An electron outside a neutral metal sphere

The sphere has radius a = 15 and charge 0, and the electron has ℓ = 2. At height z, with the centrifugal term included, v = 0.25/z − 0.25/(z + 30) − 10.5/(z + 15)². In atomic units H = −½ d²/dz² + V on the continuum z > 0, with a hard wall at 0 and V = −v. Enclose E, the lowest level.

Bounds are rounded outwards (lower ones down, upper ones up). Gaps and percentages come from the printed numbers.

Near 0, v ≈ 0.25/z − 0.055, and far out v ≈ −3/(z + 15)² + 1687.5/(z + 15)⁴.

The positive function ψ = z (z + 14)^(−3.22) exp(−0.02z) has
  Hψ/ψ = V − 0.0002 + 0.25/z − 0.2944/(z + 14) − 6.7942/(z + 14)².
Interval arithmetic shows that this exceeds −0.00123 everywhere, so by Barta's theorem E does too.
Some values, each from the unrounded v:
z | z·v | V | Hψ/ψ
0.3 | 0.234 | −0.780 | −9.07e-4
1 | 0.201 | −0.201 | −9.43e-4
3 | 0.130 | −0.0434 | −0.00104
6 | 0.0655 | −0.0109 | −0.00115
8 | 0.0386 | −0.00482 | −0.00119
10 | 0.0195 | −0.00195 | −0.00121
20 | −0.0214 | 0.00107 | −0.00116
30 | −0.0306 | 0.00102 | −0.00105
60 | −0.0287 | 4.78e-4 | −7.75e-4

Temple's E ≥ ⟨H⟩ − variance/(ρ − ⟨H⟩) needs a floor ρ under all but one level. Counting nodes in a staircase below V gives ρ = −0.00009.

Lehmann's and Ritz's bounds from z (1 + (α − 0.25)z)exp(−αz), with a geometric sequence of α chosen afresh in each row. The moments (uncertified) are Ritz's, and the variance is that of the mixture with the highest Temple bound. Gaps are relative to the binding at the best upper bound.
functions | first α | ratio | ⟨z⟩ | ⟨v⟩ | variance | lower | upper | gap/binding | seconds, given the α
1 | 0.004 | – | 627 | −1.40e-5 | – | no bound | 0.000017 | – | 0.008
2 | 0.2 | 1.2 | 9.77 | 0.0156 | 1.6e-6 | −0.0028 | −0.0010 | 1.6 | 0.01
3 | 0.15 | 1.5 | 10.5 | 0.0148 | 4.6e-8 | −0.001179 | −0.001135 | 0.038 | 0.02
5 | 0.08 | 1.5 | 11.1 | 0.0145 | 1.1e-8 | −0.0011541 | −0.0011447 | 0.0082 | 0.02
8 | 0.08 | 1.3 | 11.1 | 0.0145 | 2.4e-11 | −0.001145070 | −0.001145051 | 1.7e-5 | 0.03
12 | 0.05 | 1.3 | 11.1 | 0.0145 | 1.6e-13 | −0.00114505447 | −0.00114505434 | 1.1e-7 | 0.2

So −0.00114505447 ≤ E ≤ −0.00114505434. Half of the variance comes from z < 6.0 with two functions, and from z < 63 with 12. Relative to the binding energy, the earlier lower bound falls short of the best upper one by 7.4% (Barta). The state is bound by about 31.2 meV, 0.59 nm above the wall on average.

Varying a:
a | lower | upper
15 | −0.0011451 | −0.0011450
21 | −0.0074332 | −0.0074331
42 | −0.0179713 | −0.0179712
Two more cases were skipped as too weakly bound, if bound at all.